Positive kernels for the spin-½ chain with Heisenberg couplings 4/(r + 1)² and short-range Ising bonds

Each site n ∈ ℤ has a spin Sₙ of length ½ (ħ = 1), and

H = Σₙ Σᵣ J(r) Sₙ·Sₙ₊ᵣ + Σₙ [SᶻₙSᶻₙ₊₁],

with J(r) = 4/(r + 1)² for every r ≥ 1. Bound the ground-state energy per site, e, with no cut-off on the range.

Bounds are rounded outwards (lower ones down, upper ones up), and each term of a lower bound, such as the self-energy, is rounded down. Gaps and percentages come from the printed numbers.

For a block of ℓ adjacent spins with total spin T, let Q(ℓ) = T² ≥ 0. Summed over positions, it holds each pair at distance r < ℓ with weight 2(ℓ − r), and each Sₙ² with weight ℓ. Since J = 1, 4/9, 1/4, 4/25, 1/9, 4/49, … is convex, the numbers a(ℓ) = [J(ℓ − 1) − 2J(ℓ) + J(ℓ + 1)]/2 are positive: a(4) = 37/1800, a(5) ≈ 0.00971, a(6) ≈ 0.00517, a(7) ≈ 0.00301, …. Per site, the sum of a(ℓ)Q(ℓ) over ℓ ≥ 4 is ½G(0) Sₙ² + Σᵣ G(r) Sₙ·Sₙ₊ᵣ, where G equals J for r ≥ 3 and continues inwards along a straight line, G(2) = 17/50, G(1) = 43/100 and G(0) = 13/25. G is called a positive kernel because this operator is nonnegative. Odd blocks have half-integer spin and Q ≥ 3/4, so it is even at least (3/4)[a(5) + a(7) + …] ≥ 0.0115.

Taking that operator out of H leaves J − G = 57/100 at r = 1 and 47/450 at r = 2, the short-range terms, and the self-energy −(13/50) Sₙ² = −39/200. Apart from that constant, this is the sum of the translates of

K = (57/200) (S₁·S₂ + S₂·S₃) + (47/450) S₁·S₃ + (1/2) (Sᶻ₁Sᶻ₂ + Sᶻ₂Sᶻ₃),

and so at least K's lowest level per site. The sectors of K begin at −0.45143 for total Sᶻ = ±½ (3 states) and 1507/3600 ≈ 0.419 for ±3/2 (1). So e ≥ −0.4515 − 0.195 + 0.0115 = −0.635.

A matrix-product state of bond dimension 24, with blocks of over 49 spins bounded piecewise by Cauchy–Schwarz, gives e ≤ −0.556. It has ⟨Q(4)⟩ = 0.89, ⟨Q(5)⟩ = 1.12, ⟨Q(6)⟩ = 1.09, ⟨Q(7)⟩ = 1.29 and ⟨Q(12)⟩ = 1.62. Its Σ a(ℓ)[⟨Q(ℓ)⟩ − min Q(ℓ)] over 4 ≤ ℓ ≤ 49 is 0.038, which is 48% of the gap from −0.556 down to −0.635.

Using only blocks with ℓ ≥ 6 gives G(0), …, G(4) ≈ 0.2585, 0.2290, 0.1995, 0.1701, 0.1406, so J − G ≈ 0.7710, 0.2449, 0.0799, 0.0194. Sharing each remaining term unevenly among its copies on five spins gives

K = 0.1 S₁·S₂ + 0.2855 S₂·S₃ + 0.2855 S₃·S₄ + 0.1 S₄·S₅ + 0.2449 S₂·S₄ + 0.03995 S₁·S₄ + 0.03995 S₂·S₅ + 0.0194 S₁·S₅ + 0.1 Sᶻ₁Sᶻ₂ + 0.4 Sᶻ₂Sᶻ₃ + 0.4 Sᶻ₃Sᶻ₄ + 0.1 Sᶻ₄Sᶻ₅.

The sectors of K begin at −0.50303 for total Sᶻ = ±½, −0.278 for ±3/2 and 0.5288 for ±5/2. So e ≥ −0.5031 − 0.0970 (self-energy) + 0.0042 (odd blocks) − 0.0001 (rounding of the couplings) = −0.596.

Below, couplings that fit in a cluster are bounded by minimizing over density matrices with equal left and right marginals. The longer ones are each set to their least value, −0.75 J(r), or absorbed in a kernel that equals J at those distances. It is the straight line, or an optimized one that may hold any squares of weighted sums of 25 adjacent spins and reweight the odd blocks. A gap is the distance to −0.556 as a fraction of |e| ≈ 0.556.

spins | ΣJ beyond the cluster | bond by bond | gap | straight line | gap | optimized | gap | its time
3 | 1.1 | −1.424 | 156% | −0.635 | 14% | −0.629 | 13% | 0.1 s
4 | 0.89 | −1.358 | 144% | −0.631 | 13% | −0.628 | 13% | 0.1 s
5 | 0.73 | −1.116 | 101% | −0.595 | 7.0% | −0.592 | 6.5% | 0.1 s
6 | 0.61 | −1.084 | 95% | −0.594 | 6.8% | −0.592 | 6.5% | 0.2 s
7 | 0.53 | −0.967 | 74% | −0.580 | 4.3% | −0.578 | 4.0% | 0.4 s
8 | 0.47 | −0.948 | 71% | −0.579 | 4.1% | −0.578 | 4.0% | 2 s

Altogether −0.578 ≤ e ≤ −0.556. The lower bound comes from the table's optimized entry for eight spins, by a separate certificate that is not printed. On eight spins the optimized kernel leaves a gap of 0.022, 18 times smaller than the 0.392 from bounding far bonds one by one. The kernels there, and the uncertified means of Sₙ·Sₙ₊ᵣ, are:

r | J | straight-line G | optimized G | mean with the optimized G | in the trial state
0 | – | 0.124 | 0.122 | – | –
1 | 1.0 | 0.115 | 0.114 | −0.438 | −0.425
2 | 0.44 | 0.106 | 0.107 | 0.202 | 0.194
3 | 0.25 | 0.096 | 0.098 | −0.193 | −0.167
4 | 0.16 | 0.087 | 0.089 | 0.163 | 0.136
5 | 0.11 | 0.078 | 0.080 | −0.193 | −0.128
6 | 0.082 | 0.068 | 0.070 | 0.202 | 0.118
7 | 0.063 | 0.059 | 0.060 | −0.438 | −0.114